Delsarte–Yudin and Cohn–Woo three-point bounds for 27 axes on ℝP³ with the long-range repulsion −r

N = 27 undirected axes in ℝ⁴ act as classical particles. Two at an angle θ have the distance r = sin θ. (As unit quaternions they are orientations of a rigid body, and θ is half the rotation angle.) The energy E sums −r over all 351 pairs, and E₀ is its minimum.

Bounds are rounded outwards (lower ones down, upper ones up). The percentages that pairs and triples leave or close come from the printed bounds, and shares of the slack are rounded so that they add up.

With t = cos²θ, a pair has f(t) = −(1 − t)^(1/2). The zonal polynomials of ℝP³ are P₁ = (4t − 1)/3, P₂ = (16t² − 12t + 1)/5, P₃ = (64t³ − 80t² + 24t − 1)/7, P₄ = (256t⁴ − 448t³ + 240t² − 40t + 1)/9, … By the addition theorem, each structure factor S_k = 1 + (2/27) Σ_pairs P_k(t) is a sum of squares. For h = Σ c_k P_k,
E = 364.5 c₀ − 13.5 h(1) + Σ_pairs (f − h) + 13.5 Σ_(k≥1) c_k S_k,
so E₀ ≥ 364.5 c₀ − 13.5 h(1) if h ≤ f and c₁, c₂, … ≥ 0.

Where should h touch f? The uniform moments are ⟨t^j⟩ = 1/4, 1/8, 5/64, 7/128, … If S₁ to S_m vanished, a particle's 26 partners would have Σ t^j = 27⟨t^j⟩ − 1 = 23/4, 19/8, 71/64, 61/128, … up to j = m. Rule m, the Gauss or Radau quadrature for these sums, puts w partners at each root t of a polynomial. As f's derivatives are nonnegative, its Hermite interpolant there is an h ≤ f. Each has c_k ≥ 0, and proves E₀ ≥ 13.5 Σ w f. The last column is the rule's own 1 + Σ w P_(m+1)(t), which no real configuration can make negative. All entries are calculated from the unrounded t and w.
m | polynomial | t (w) | f(t) | lower bound | S_(m+1)
1 | 104t − 23 | 0.221 (26) | −0.8825 | −309.77 | −3.5
2 | t(46t − 19) | 0 (12.08), 0.413 (13.92) | −1.000, −0.7661 | −307.048 | −1.2
3 | 272t² − 144t + 7 | 0.054 (15.69), 0.475 (10.31) | −0.9725, −0.7244 | −306.8208 | 1.4
At m = 4, the rule has a root outside (0, 1). Rule 3 has S₅ = 2.9, S₆ = −1.2, S₇ = 1.6, S₈ = 1.2, S₉ = 1.4. Imposing S_k ≥ 0 up to k = 16 gives −306.8120.

For an explicit h of degree 3, round the nodes to 0.05, 0.05, 0.5, 0.5 (doubled where h is tangent). Calculated unrounded and shown to 6 decimals, f's divided differences are
order 0: −0.974679, −0.974679, −0.707107, −0.707107
order 1: 0.512989, 0.594606, 0.707107
order 2: 0.18137, 0.250002
order 3: 0.152514
h = −0.974679 + 0.512989(t − 0.05) + 0.18137(t − 0.05)² + 0.152514(t − 0.05)²(t − 0.5)
= −1.000066 + 0.502859t + 0.089862t² + 0.152514t³
= −0.851203 + 0.492034 P₁ + 0.087658 P₂ + 0.016681 P₃.
Here f − h = (t − 0.05)²(t − 0.5)² f⁽⁴⁾(ξ)/24 ≥ 0, h(1) = −0.25483 and E₀ ≥ −306.824.

Could real particles follow rule 3? Call its shells A, B. The polynomials ℓ_a = Σ ℓ_ak P_k that are 1 on shell a and 0 on the others are 0.5349 − 1.781 P₁, 0.4651 + 1.781 P₁. Sums of their products would be uniform averages, so a pair in shell c, at t, would carry 27 Σ ℓ_ak ℓ_bk P_k(t)/n_k − ℓ_a(1)δ_bc − ℓ_b(1)δ_ac triangles with the other sides a and b, where n_k = 1, 9 counts harmonics. The table uses the unrounded t and ℓ.
ab on c | Gram determinant (best signs) | count
AA on A | 0.863 | 7.733
AB on A | 0.491 | 6.956
BB on A | 0.217 | 3.355
AA on B | 0.491 | 10.584
AB on B | 0.217 | 5.105
BB on B | 0.229 | 4.206
The counts aren't all integers.

For three distinct particles x, y, z let u = x·y, v = x·z, p = y·z − uv and q = (1 − u²)(1 − v²). The zonal polynomials of the azimuths about x become Q₀ = 1, Q₁ = p, Q₂ = (3p² − q)/2, Q₃ = (5p³ − 3pq)/2, Q₄ = (35p⁴ − 30p²q + 3q²)/8, Q₅ = (63p⁵ − 70p³q + 15pq²)/8, … Averaged over triples, for i, j of the parity of k, M_k[i, j] = 25⟨u^i v^j Q_k⟩ + ⟨u^(i+j) (1 − u²)^k⟩ is positive semidefinite, by the same addition theorem, and the Gram determinant requires q ≥ p². A semidefinite program adds this up to total degree D, and interval arithmetic verifies its bound.
D | moments | nearest shells t (w) with w > 0.06, uncertified | lower bound | seconds
12 | 33 | 0 (5.3), 0.09 (10.9), 0.48 (9.7) | no gain | 0.6
16 | 63 | 0 (4.9), 0.08 (10.3), 0.22 (1.3), 0.48 (9.1), 0.55 (0.4) | −306.8092 | 1.0
20 | 107 | 0.001 (5.1), 0.04 (4.5), 0.14 (6.8), 0.38 (1.3), 0.5 (8.2) | −306.8022 | 4.8
24 | 168 | …, 0.03 (5.7), 0.14 (6.5), 0.25 (1.1), 0.49 (7.9), 0.53 (1.1) | −306.8014 | 31

The best of 1000 numerical descents has, numerically, 27 inequivalent sites, with t from 7×10⁻⁵ to 0.603. Its verified energy gives −306.8014 ≤ E₀ ≤ −306.7823. Random positions average −297.938, so the correlation energy (the amount that the upper bound saves) is 8.844. Pairs alone leave 0.34% of the correlation energy. Triples close 0% of that at D = 12, 9.4% at D = 16, 33.0% at D = 20 and 35.7% at D = 24, leaving 0.22%.

At D = 20 the gain over pairs (uncertified) falls to 94% without M₀, 52% without M₁, 46% without M₂, 28% without M₃, 67% without M₄ and 71% without M₅. It stays above 95% without q ≥ p². These tests don't cover the other constraints. At D = 24, S₁ to S₇ are 0, 0.00015, 0.0033, 1.7, 1.8, 0.48, 0.21 in the relaxed optimum (where 0 means under 10⁻⁴) and 5.7×10⁻⁶, 0.0011, 0.012, 1.9, 1.3, 0.63, 0.73 in the trial. On the trial, the certificate's slack comes from M₆ (33%), M₄ (17%), M₅ (17%), M₃ (14%), penalized triangles (8%), M₂ (7%) and smaller terms (4%). No pair's slack can exceed the gap, so interval bounds on it show that a ground state has every r ≥ 0.14.